Density-matrix bounds for singlet germylene (GeH₂) as H1–Ge–H2 bends, (6e, 6o)

The model geometry, chosen for the singlet, is C2v, with these bond lengths in Å: each Ge–H 1.60. Angle: H1–Ge–H2 91°. From there the angle H1–Ge–H2 is set to θ = 75°, 90°, 105°, 120°, 135°, 150°, 165° and 180°. At each point H is the Coulomb Hamiltonian of 6 electrons in the 6 natural orbitals of a ¹A₁ CASSCF/cc-pVDZ solution, with 14 inner orbitals (7 a₁, 1 a₂, 3 b₁, 3 b₂) kept full. This finite model is defined by its integrals in double precision, and its lower bounds say nothing about the continuum.

Orbitals at 90° (C2v labels; main atomic weights):
1 (a₁): σ(Ge–H); H 1s 48%, Ge 4s 35%
2 (b₂): σ(Ge–H); H 1s 58%, Ge 4p 41%
3 (a₁): on Ge; Ge 4s 49%, Ge 4p 46%
4 (b₁): Ge 4pπ
5 (b₂): σ*(Ge–H); Ge 4p 57%, H 1s 41%
6 (a₁): σ*(Ge–H); H 1s 45%, Ge 4p 36%

E(θ) is H's lowest singlet eigenvalue, in millihartree (mEh) from −2076.442 hartree. The correlation energy will mean its depth below the restricted Hartree–Fock solution of H that is reached from Φ, the closed-shell determinant of these orbitals with most weight in that state. How do the lower bounds hold up along this path, and do MP2 or coupled cluster fall below them?

Energy bounds are rounded outwards (lower ones down, upper ones up), and MP2, CCSD and CCSD(T) energies towards E. The bounds' gaps, and the percentages that follow, come from the printed numbers.

⟨H⟩ is linear in the one- and two-electron density matrices (the moments), so its minimum under conditions that every state obeys is a lower bound, here certified in interval arithmetic. The minimizing moments are called the optimum. With annihilators a, occupations n = a†a and their total N, ⟨B†B⟩ ≥ 0 for any linear combination B of monomials aa (D), a†a† (Q) or a†a (G). For aaa (T1) or a†aa (T2), the three-electron terms cancel in ⟨B†B + BB†⟩ ≥ 0. The moments are spin-invariant, and obey the sum rules ⟨X(N − 6)⟩ = ⟨XS_z⟩ = 0 for X = 1 or a†a.

Full CI gives the trial state Ψ (¹A₁), which is numerically exact, so the gaps below are the lower bounds' own slack.
θ | natural occupations | weight of Φ | correlation energy | E ≤
75° | 1.98 1.96 1.93 0.06 0.04 0.02 | 0.94 | 51.4 | −43.110
90° | 1.98 1.97 1.93 0.06 0.03 0.03 | 0.94 | 50.1 | −50.648
105° | 1.98 1.97 1.92 0.07 0.03 0.03 | 0.94 | 50.8 | −47.647
120° | 1.98 1.97 1.91 0.08 0.04 0.02 | 0.93 | 52.8 | −35.115
135° | 1.97 1.97 1.90 0.09 0.05 0.02 | 0.92 | 56.1 | −14.184
150° | 1.97 1.96 1.87 0.12 0.06 0.02 | 0.90 | 60.5 | 13.707
165° | 1.96 1.95 1.79 0.19 0.08 0.02 | 0.86 | 65.3 | 46.063
180° | 1.98 1.94 1.00 1.00 0.07 0.02 | 0.48 | 60.3 | 73.175

Lower bounds, with each gap as a share of the correlation energy:
θ | DQ | DQG | DQG+T1 | DQG+T1+T2
75° | −78.2 (68%) | −46.26 (6.1%) | −43.669 (1.1%) | −43.125 (0.029%)
90° | −81.2 (61%) | −54.02 (6.7%) | −51.255 (1.2%) | −50.664 (0.032%)
105° | −84.1 (72%) | −51.74 (8.1%) | −48.509 (1.7%) | −47.669 (0.043%)
120° | −77.2 (80%) | −39.54 (8.4%) | −36.158 (2.0%) | −35.142 (0.051%)
135° | −59.5 (81%) | −18.87 (8.4%) | −15.375 (2.1%) | −14.218 (0.061%)
150° | −33.4 (78%) | 8.44 (8.7%) | 12.410 (2.1%) | 13.658 (0.081%)
165° | −2.5 (74%) | 39.86 (9.5%) | 44.600 (2.2%) | 45.981 (0.13%)
180° | 5.4 (112%) | 68.23 (8.2%) | 72.484 (1.1%) | 73.145 (0.050%)
mean seconds | 0.03 | 0.05 | 0.09 | 0.3

Next is the DQG optimum, uncertified. An eigenvalue is the least value of a condition's mean square over B with coefficients of norm 1 (– if above −10⁻⁵). At 180° another singlet is so close that the optimum may resemble a mixture of states.
θ | DQG gap | largest difference from Ψ's occupations | T1 eigenvalue | T2 eigenvalue | gap closed by T1
75° | 3.15 | 0.0061 | −0.0043 | −0.0067 | 82%
90° | 3.372 | 0.0084 | −0.0057 | −0.0076 | 82%
105° | 4.093 | 0.012 | −0.0065 | −0.0089 | 79%
120° | 4.425 | 0.013 | −0.0071 | −0.0097 | 76%
135° | 4.686 | 0.015 | −0.0082 | −0.013 | 75%
150° | 5.267 | 0.017 | −0.0079 | −0.014 | 75%
165° | 6.203 | 0.020 | −0.012 | −0.017 | 76%
180° | 4.945 | 0.030 | −0.020 | −0.028 | 86%

At 90°, Ψ has the leading weights |222000⟩ 0.940, |220200⟩ 0.029, |112011⟩ 0.0079 (digits are occupations of that point's natural orbitals, in order). The DQG optimum violates T2, for example on orbitals 1 [σ(Ge–H)] and 5, 6 [σ*(Ge–H)]. Take B₁ = a†₆↓a₅↑a₁↓ and B₂ = a†₅↓a₆↑a₁↓ (braces are anticommutators).
rounded mean of | Ψ | DQG
{B₁†, B₁} = n₁↓n₅↑(1−n₆↓) + (1−n₁↓)(1−n₅↑)n₆↓ = n₆↓ + n₁↓n₅↑ − n₁↓n₆↓ − n₅↑n₆↓ | 0.0112 | 0.0134
{B₂†, B₂} = n₁↓(1−n₅↓)n₆↑ + (1−n₁↓)n₅↓(1−n₆↑) | 0.0051 | 0.0008
{B₁†, B₂} = −[n₁↓ + (1−n₁↓)]a†₅↑a†₅↓a₆↓a₆↑ = −a†₅↑a†₅↓a₆↓a₆↑ | −0.0073 | −0.0068
In the last column the cross term's size exceeds the Cauchy–Schwarz limit √(0.0134×0.0008) = 0.0033. For B = B₁ + 2B₂, ⟨B†B + BB†⟩ = 0.0134 + 4×0.0008 − 4×0.0068 = −0.0106, against 0.0024 in Ψ. Alone, this 2×2 block gives E ≥ −53.60, closing 12% of the gap.

That optimum also violates T1, for example on orbitals 2 [σ(Ge–H)], 3 [on Ge] and 5, 6 [σ*(Ge–H)]. Take B₁ = a₃↓a₃↑a₂↑, B₂ = a₆↓a₆↑a₂↑ and B₃ = a₅↓a₅↑a₂↑.
rounded mean of | Ψ | DQG
{B₁†, B₁} = n₂↑n₃↑n₃↓ + (1−n₂↑)(1−n₃↑)(1−n₃↓) = 1 − n₂↑ − n₃↑ − n₃↓ + n₂↑n₃↑ + n₂↑n₃↓ + n₃↑n₃↓ | 0.9480 | 0.9545
{B₂†, B₂} = n₂↑n₆↑n₆↓ + (1−n₂↑)(1−n₆↑)(1−n₆↓) | 0.0094 | 0.0097
{B₃†, B₃} = n₂↑n₅↑n₅↓ + (1−n₂↑)(1−n₅↑)(1−n₅↓) | 0.0068 | 0.0045
{B₁†, B₂} = [n₂↑ + (1−n₂↑)]a†₃↑a†₃↓a₆↓a₆↑ = a†₃↑a†₃↓a₆↓a₆↑ | −0.0168 | −0.0047
{B₁†, B₃} = [n₂↑ + (1−n₂↑)]a†₃↑a†₃↓a₅↓a₅↑ = a†₃↑a†₃↓a₅↓a₅↑ | −0.0462 | −0.0693
{B₂†, B₃} = [n₂↑ + (1−n₂↑)]a†₆↑a†₆↓a₅↓a₅↑ = a†₆↑a†₆↓a₅↓a₅↑ | 0.0073 | 0.0068
For B = B₁ − 4B₂ + 9B₃, the last column gives ⟨B†B + BB†⟩ = 0.9545 + 16×0.0097 + 81×0.0045 + 8×0.0047 − 18×0.0693 − 72×0.0068 = −0.2252, against 0.4264 in Ψ. Alone, this 3×3 block gives E ≥ −53.71, closing 9.2% of the gap.

At 165°, where the DQG gap is largest in mEh, Ψ has the leading weights |222000⟩ 0.857, |220200⟩ 0.087, |202020⟩ 0.011. The DQG optimum violates T2, for example on orbitals 1 [σ(Ge–H)], 3 [on Ge] and 5 [σ*(Ge–H)]. Take B₁ = a†₃↓a₅↑a₁↑ and B₂ = a†₁↓a₅↑a₁↑.
rounded mean of | Ψ | DQG
{B₁†, B₁} = n₁↑(1−n₃↓)n₅↑ + (1−n₁↑)n₃↓(1−n₅↑) = n₃↓ − n₁↑n₃↓ + n₁↑n₅↑ − n₃↓n₅↑ | 0.011 | 0.006
{B₂†, B₂} = n₁↑(1−n₁↓)n₅↑ + (1−n₁↑)n₁↓(1−n₅↑) | 0.010 | 0.005
{B₁†, B₂} = −[n₁↑n₅↑ − (1−n₁↑)(1−n₅↑)]a†₁↓a₃↓ = (1 − n₁↑ − n₅↑)a†₁↓a₃↓ | −0.007 | −0.012
In the last column the cross term's size exceeds the Cauchy–Schwarz limit √(0.006×0.005) = 0.005. For B = B₁ + B₂, ⟨B†B + BB†⟩ = 0.006 + 0.005 − 2×0.012 = −0.013, against 0.007 in Ψ. Alone, this 2×2 block gives E ≥ 40.22, closing 5.8% of the gap.

That optimum also violates T1, for example on orbitals 1 [σ(Ge–H)], 3 [on Ge] and 4 [Ge 4pπ]. For B = a₄↓a₃↑a₁↑, {B†, B} = n₁↑n₃↑n₄↓ + (1−n₁↑)(1−n₃↑)(1−n₄↓) = 1 − n₁↑ − n₃↑ − n₄↓ + n₁↑n₃↑ + n₁↑n₄↓ + n₃↑n₄↓ has the rounded mean 0.000 in Ψ, but −0.005 in that optimum. Alone, this inequality gives E ≥ 40.04, closing 2.9% of the gap.

At 180°, Ψ has the leading weights |222000⟩ 0.480, |220200⟩ 0.476, |202020⟩ 0.011. The DQG optimum violates T1, for example on orbitals 2 [σ(Ge–H)], 3, 4 [Ge 4pπ] and 5 [σ*(Ge–H)]. Take B₁ = a₃↓a₃↑a₂↑ and B₂ = a₅↑a₄↓a₂↑.
rounded mean of | Ψ | DQG
{B₁†, B₁} = n₂↑n₃↑n₃↓ + (1−n₂↑)(1−n₃↑)(1−n₃↓) = 1 − n₂↑ − n₃↑ − n₃↓ + n₂↑n₃↑ + n₂↑n₃↓ + n₃↑n₃↓ | 0.500 | 0.467
{B₂†, B₂} = n₂↑n₄↓n₅↑ + (1−n₂↑)(1−n₄↓)(1−n₅↑) | 0.008 | 0.000
{B₁†, B₂} = [n₂↑ + (1−n₂↑)]a†₃↑a†₃↓a₅↑a₄↓ = a†₃↑a†₃↓a₅↑a₄↓ | −0.006 | 0.046
In the last column B₂ has a mean square of about zero, which by Cauchy–Schwarz leaves no room for such a cross term. For B = B₁ − 7B₂, ⟨B†B + BB†⟩ = 0.467 + 49×0.000 − 14×0.046 = −0.177, against 0.976 in Ψ. Alone, this 2×2 block gives E ≥ 68.26, closing 0.6% of the gap.

MP2, CCSD (iterated from the CISD amplitudes) and CCSD(T) are floating-point values for the same H, on the restricted Hartree–Fock solution that Φ relaxes to.
θ | HOMO–LUMO gap (hartree) | MP2 | CCSD | CCSD(T)
75° | 0.48 | −22.9 | −43.016 | −43.055
90° | 0.47 | −30.6 | −50.542 | −50.593
105° | 0.45 | −27.2 | −47.503 | −47.583
120° | 0.42 | −13.3 | −34.930 | −35.042
135° | 0.39 | 9.8 | −13.96 | −14.102
150° | 0.36 | 41.0 | 13.97 | 13.801
165° | 0.31 | 78.0 | 46.42 | 46.212
180° | 0.24 | 106.9 | 75.5 | 73.91
All the values shown lie above the upper bounds, and so above E.

One point's lower bound and another's upper bound enclose E(180°) − E(90°), which the trial energies put at 123.823.
conditions | at least | at most | width over that
DQG | 68.23 − (−50.648) = 118.878 | 73.175 − (−54.02) = 127.195 | 6.7%
DQG+T1 | 72.484 − (−50.648) = 123.132 | 73.175 − (−51.255) = 124.43 | 1.0%
DQG+T1+T2 | 73.145 − (−50.648) = 123.793 | 73.175 − (−50.664) = 123.839 | 0.037%
DQG+T1 proves that 90° is the lowest of these points in this orbital space, whereas DQG cannot rule out 105°.